Bounds on ground-state correlations in the attractive Hubbard model on the chain at n = 1

Spin-½ electrons move on an infinite one-dimensional lattice. The bonds are j–(j+1). Each site has two bonds.

  H = −Σ_bonds t T_ij + Σ_sites (U/2) q_i²,

with T_ij = Σ_σ (c†_iσ c_jσ + h.c.) and q_i = n_i − 1. Here t = 1 and U = −3. There is n = 1 electron per site, and e is the ground-state energy per site. What can be proved about ⟨q_0²⟩ and ⟨T_01⟩ and about other local means, in any ground state averaged over the translations and point symmetries of H?

Bounds and proved ranges are rounded outwards (lower ends down, upper ends up). Percentages and ratios come from the printed numbers.

Averaging also over spin rotations and the particle–hole symmetry changes none of the means bounded here. The state's expectation values (moments) have the given density, and obey four more kinds of constraint. Minimizing and maximizing a mean over all symmetric moments that do so is a semidefinite program, whose dual certifies the range.

Positivity: ⟨O†O⟩ ≥ 0 for every O on one bond, and for all linear combinations of the following. Operators are taken from windows: those of radius 0 to 7, counted in bonds, around the sites 0 1 2 3 4 hold 5, 7, 9, 11, 13, 15, 17 and 19 sites. The largest supplies c_i; b_i. That of radius 6 supplies S_i; {n_i, n_i²}; c_i c_i; c†_i c_j; c_i c_j; q_i c_j; S_i c_j; c†_i c_j c_j; S_i S_j. Here a pair i, j is a bond; b_iσ = (2n_i,−σ − 1)c_iσ; S is the spin. Adjoints and all spin components are included. Positivity is also imposed for all O on the sites 0 1 2 3. These involve 743 moments and give e ≥ −2.2123.

Energy: a ground state lies below every trial state. Uncorrelated sites, filled at random so as to minimize just the on-site terms, have energy −1.5. A BCS state (on-site pair amplitudes up to 0.31) gives e ≤ −2.0950. Matrix-product states of bond dimension 16, 40 and 100 give e ≤ −2.1868, −2.1898 and −2.1900. So the moments' energy is held below −2.1900.

Stationarity: ⟨[H, O]⟩ = 0 for every number-conserving O. A search among O of low degree gave eleven independent equations with no new moments, raising the bound to −2.2121. An example follows. We write P_ij = c†_i↑ c†_i↓ c_j↓ c_j↑ + h.c., X_ij = Σ_σ (c†_iσ c_jσ + h.c.)(n_i,−σ − ½), Y_ij = Σ_σ (c†_iσ c_jσ + h.c.)(n_i,−σ − n_j,−σ)², S_ij = ½ c†_i σ c_j + h.c. (σ being the Pauli matrices) and R_kij = c†_k↑ c†_k↓ (c_i↓ c_j↑ + c_j↓ c_i↑) + h.c.
O = Σ_σ (n_i,−σ − ½) c†_iσ c_jσ − h.c., with i = 2, j = 1, gives after merging equivalent terms
  −1 + 2⟨q_1²⟩ − ⟨q_1 q_2⟩ + 4⟨S_1·S_2⟩ + 2⟨P_12⟩ − 1.5⟨Y_12⟩ + ⟨X_02⟩ − 0.5⟨q_2 T_13⟩ + 2⟨S_2·S_13⟩ + ⟨R_213⟩ = 0.
From the best trial state's unrounded means these terms are about −1.00, 1.46, 0.37, −0.33, 0.74, −1.32, −0.04, 0.16, −0.36 and 0.32, which cancel to two decimals. Without stationarity, the moments found at the lowest and highest ⟨q_0²⟩ make it −0.46 and 0.56.

Stability: the state is a ground state of H − μN for some chemical potential μ, so ⟨O†[H − μN, O]⟩ ≥ 0. This is imposed for linear combinations of one-site operators from the window of radius 6. Particle–hole symmetry allows μ = 0, so they may add or remove particles. For Hermitian O it is the sum rule ⟨[O, [H, O]]⟩ ≥ 0:
  O = q_0 gives 2⟨T_01⟩ ≥ 0.

The table has the proved ranges as constraints are added, and then as some are weakened again.
constraints | ⟨q_0²⟩ | ⟨T_01⟩ | seconds
single bonds and energy | 0.272 to 0.965 | 0.743 to 2.000 | <0.1
positivity and energy | 0.655 to 0.816 | 0.966 to 1.208 | 7
+ stationarity | 0.687 to 0.764 | 1.044 to 1.160 | 6
+ stability | 0.687 to 0.764 | 1.044 to 1.160 | 7
all four, with the mean-field ceiling −2.0950 | 0.645 to 0.811 | 0.879 to 1.176 | 6
no energy ceiling | 0.645 to 0.931 | 0.227 to 1.176 | 5
no energy ceiling and no stability | 0.000 to 1.000 | −1.176 to 1.178 | 5
For ⟨q_0²⟩, stationarity narrows the range by 52%. With no ceiling it is 3.7 times as wide, and there stability cuts 71% of the range. For ⟨T_01⟩, stationarity narrows the range by 52%. With no ceiling it is 8.2 times as wide, and there stability cuts 60% of the range.

With all constraints, the proved ranges are these, beside uncertified values.
mean | bonds apart | proved range | best trial state | mean field
⟨q_0²⟩ | 0 | 0.687 to 0.764 | 0.732 | 0.692
⟨T_01⟩ | 1 | 1.044 to 1.160 | 1.092 | 1.057
⟨T_03⟩ | 3 | −0.401 to −0.155 | −0.275 | −0.192
⟨S_0·S_1⟩ | 1 | −0.093 to −0.078 | −0.083 | −0.105
⟨S_0·S_2⟩ | 2 | −0.024 to −0.001 | −0.009 | −0.006
⟨S_0·S_3⟩ | 3 | −0.045 to 0.026 | −0.005 | −0.003
⟨S_0·S_4⟩ | 4 | −0.046 to 0.044 | −0.002 | −0.001
⟨q_0 q_1⟩ | 1 | −0.490 to −0.267 | −0.372 | −0.140
⟨q_0 q_2⟩ | 2 | −0.019 to 0.257 | 0.099 | 0.008
⟨q_0 q_3⟩ | 3 | −0.377 to 0.207 | −0.098 | −0.005
⟨q_0 q_4⟩ | 4 | −0.327 to 0.405 | 0.058 | 0.001
⟨P_01⟩ | 1 | 0.280 to 0.438 | 0.372 | 0.332
⟨P_02⟩ | 2 | 0.005 to 0.205 | 0.099 | 0.192
⟨P_03⟩ | 3 | −0.167 to 0.363 | 0.098 | 0.197

The sign of the spin correlation is antiferromagnetic for ⟨S_0·S_1⟩ and ⟨S_0·S_2⟩, and left open for ⟨S_0·S_3⟩ and ⟨S_0·S_4⟩. The ranges exclude the mean-field value of ⟨S_0·S_1⟩ and ⟨q_0 q_1⟩. The energy itself is known to 3.2% of the 0.6900 gained over the uncorrelated sites: −2.2121 ≤ e ≤ −2.1900.